Three protons and five neutrons in the 0f7/2 shell with a Gaussian force: bounds on the lowest I = 3, T = 1 level

Three protons and five neutrons occupy one j = 7/2 orbit, a finite basis of 16 states, as in the simplest model of ⁴⁸V on a ⁴⁰Ca core. In MeV,
H = −2 n₀ − 1.36 n₁ − 1.25 n₂ − 1.3 n₃ − 0.66 n₄ − 1.33 n₅ − 0.38 n₆ − 2.65 n₇,
where n_J counts the pairs of angular momentum J = 0, …, 7 (isospin 1 for even J, 0 for odd). The pair energies come, scaled and rounded, from an attraction ∝ exp(−r²/μ²) that acts only in even partial waves, with μ = 1.5 in units of the oscillator length. Bound E, the lowest of the 21 levels with total spin I = 3 and isospin T = 1.

Bounds are rounded outwards (lower ones down, upper ones up), and the certificate's collected terms down. Gaps and percentages come from the printed numbers.

⟨H⟩ depends only on the mean n_J ≥ 0, so minimizing it under any conditions that every state obeys bounds E from below. There are 8·7/2 = 28 pairs, so E ≥ 28·(−2.65) = −74.2. Written as a sum over pairs, T² fixes Y = n₀ + n₂ + n₄ + n₆ at T(T + 1)/2 + 3·8·6/8 = 19. Likewise I² fixes X = 2 n₁ + 6 n₂ + 12 n₃ + 20 n₄ + 30 n₅ + 42 n₆ + 56 n₇ at I(I + 1) + 8·6·j(j + 1) = 12 + 756 = 768. These sum rules give −51.67, at n₀ = 89/7, n₆ = 44/7 and n₇ = 9.

The square of the rank-k multipole operator (k = 2, …, 7) can't be negative. Recoupled into pairs, it is G_k = 8 + 2 Σ R_k(J) n_J ≥ 0, with R_k(J) = −8(−1)^J{7/2 7/2 J; 7/2 7/2 k} (a 6j symbol). The isovector one (k ≥ 1) is G′_k = 24 + 2 (Σ_(J even) − 3 Σ_(J odd)) R_k(J) n_J ≥ 0. The SO(5) quasi-spin Casimir gives n₀ = [(8 − v)(14 − v)/4 + t(t + 1) − 2]/8 at seniority v and reduced isospin t. State counting allows (v, t) = (2, 0), (4, 1), (6, 1) and (6, 0), with n₀ = 2, 5/4, 1/2 and 1/4, so 1/4 ≤ n₀ ≤ 2.

Of these 15 inequalities the minimum violates eight. Each step imposes the violated one that raises the bound most. Only the closest runners-up are named, and bounds come from the unrounded minima.
1. G₇ = 8 − (12870 n₀ − 10010 n₁ + 6006 n₂ − 2730 n₃ + 910 n₄ − 210 n₅ + 30 n₆ − 2 n₇)/6435 is −17.5 there. Imposing G₇ ≥ 0 gives E ≥ −40.32, at n₁ ≈ 0.270, n₂ ≈ 7.24, n₄ ≈ 11.76 and n₇ ≈ 8.73. In its place, G′₁ (which was −39) would give −42.02, n₀ ≤ 2 would give −45.19 and G₃ (which was −20) would give −46.94.
2. G′₁ = 24 − (126 n₀ − 354 n₁ + 102 n₂ − 234 n₃ + 46 n₄ − 18 n₅ − 42 n₆ + 294 n₇)/63 is −35.5 there. Imposing G′₁ ≥ 0 gives E ≥ −38.48, at n₀ ≈ 5.77, n₁ = 103/36, n₄ ≈ 6.24, n₆ ≈ 6.99 and n₇ = 221/36. In its place, G′₂ (which was −2.8) would give −39.69, G₆ (which was −4.8) would give −40.20 and n₀ ≥ 1/4 would give −40.30.
3. G₃ = 8 − (462 n₀ + 286 n₁ + 22 n₂ − 186 n₃ − 202 n₄ + 6 n₅ + 238 n₆ − 98 n₇)/231 is −6.2 there. Imposing G₃ ≥ 0 gives E ≥ −37.18, at n₀ ≈ 5.01, n₁ ≈ 1.58, n₃ ≈ 1.57, n₄ ≈ 7.69, n₆ ≈ 6.30 and n₇ ≈ 5.85. In its place, n₀ ≤ 2 would give −37.77.
4. Imposing n₀ ≤ 2 gives E ≥ −36.55, at n₀ = 2, n₁ = 97/84, n₂ ≈ 6.7676, n₃ ≈ 2.0942, n₄ ≈ 2.3576, n₆ ≈ 7.8748 and n₇ ≈ 5.7511. In its place, G₅ (which was −10) would give −36.80.
Now all 15 hold. For a certificate, subtract the conditions with rounded multipliers, collect terms, and give all 28 pairs the lowest coefficient:
H ≥ H − 0.02043 G₇ − 0.2255 G′₁ − 0.1822 G₃ − 0.211 (2 − n₀) − 1.529 (Y − 19) − 0.01405 (X − 768)
≥ 32.3863 − 2.4618 n₀ − 2.4614 n₁ − 2.4618 n₂ − 2.4616 n₃ − 2.4618 n₄ − 1.8119 n₅ − 2.4617 n₆ − 2.4618 n₇
≥ 32.3863 − 28·2.4618 ≥ −36.55.
Leaving out one group at a time, the linear program falls to −39.90 without the G′_k, to −37.64 without the odd-rank G_k and to −36.80 without seniority, and can spare the even-rank G_k.

Trial states in this sector bound E from above. One of greatest G₂, with n_J ≈ 0.85, 1.00, 5.85, 1.91, 4.77, 1.73, 7.53, 4.37, gives E ≤ −32.72. The best I = 3, T = 1 vector in 214 determinants (40 ms), with n_J ≈ 0.97, 0.91, 5.48, 2.00, 5.25, 1.65, 7.29, 4.44, gives E ≤ −32.83. The best vector's excess of 3.72 MeV over −36.55 comes from the certificate's terms (multiplier times value in the unrounded state), led by 0.2255·6.52 for G′₁ (40%), 0.6499·1.65 for n₅ (29%), 0.1822·4.94 for G₃ (24%) and 0.211·1.03 for (2 − n₀) (6%).

For O of the form a†a†a† (T1) or a†a†a (T2), the three-body terms of O†O + OO† ≥ 0 cancel, which leaves 37 matrix conditions on the n_J, of size ≤ 8. Step 4 violates 22, above all T2 at rank 1/2 and isospin 1/2. That one implies −75 n₀ − 13 n₁ − 8 n₂ + 31 n₃ + 127 n₄ + 38 n₅ − 78 n₆ + 38 n₇ ≥ 0, where step 4 has −251, and this cut alone gives −36.36. With all 37, a minimum (uncertified) has n_J ≈ 2.00, 1.09, 5.20, 1.76, 4.29, 1.24, 7.50, 4.92.
conditions | E ≥ | gap | time
sum rules | −51.67 | 636% | <1 ms
linear program | −36.55 | 126% | 1 ms
+ T1 | −35.38 | 86% | 20 ms
+ T2 | −34.64 | 61% | 40 ms
Gaps to the upper bound are shares of the 2.96 MeV of binding below −29.87, the mean energy of all T = 1 states. So −34.64 ≤ E ≤ −32.83 MeV, with the lower bound from the T2 row, whose own certificate isn't printed.

Nearby spins have these numbers of levels, two lower bounds and upper bound.
I | levels | linear program | + T1, T2 | E ≤
0 | 2 | −36.30 | −33.36 | −30.20
1 | 11 | −36.69 | −34.68 | −32.78
2 | 13 | −36.68 | −34.76 | −33.12
3 | 21 | −36.55 | −34.64 | −32.83
4 | 20 | −36.49 | −34.57 | −33.26
5 | 23 | −36.29 | −34.41 | −33.13
6 | 20 | −36.18 | −34.21 | −33.15
7 | 20 | −35.93 | −33.98 | −32.94
The lowest T = 1 level lies at or below −33.26. Run on all 16 possible spins, listed or not, the linear program leaves I ≤ 13 for it, the least bound among the rest being −32.92 at I = 14. Adding T1 and T2 leaves I ≤ 9, the least bound among the rest being −32.98 at I = 10.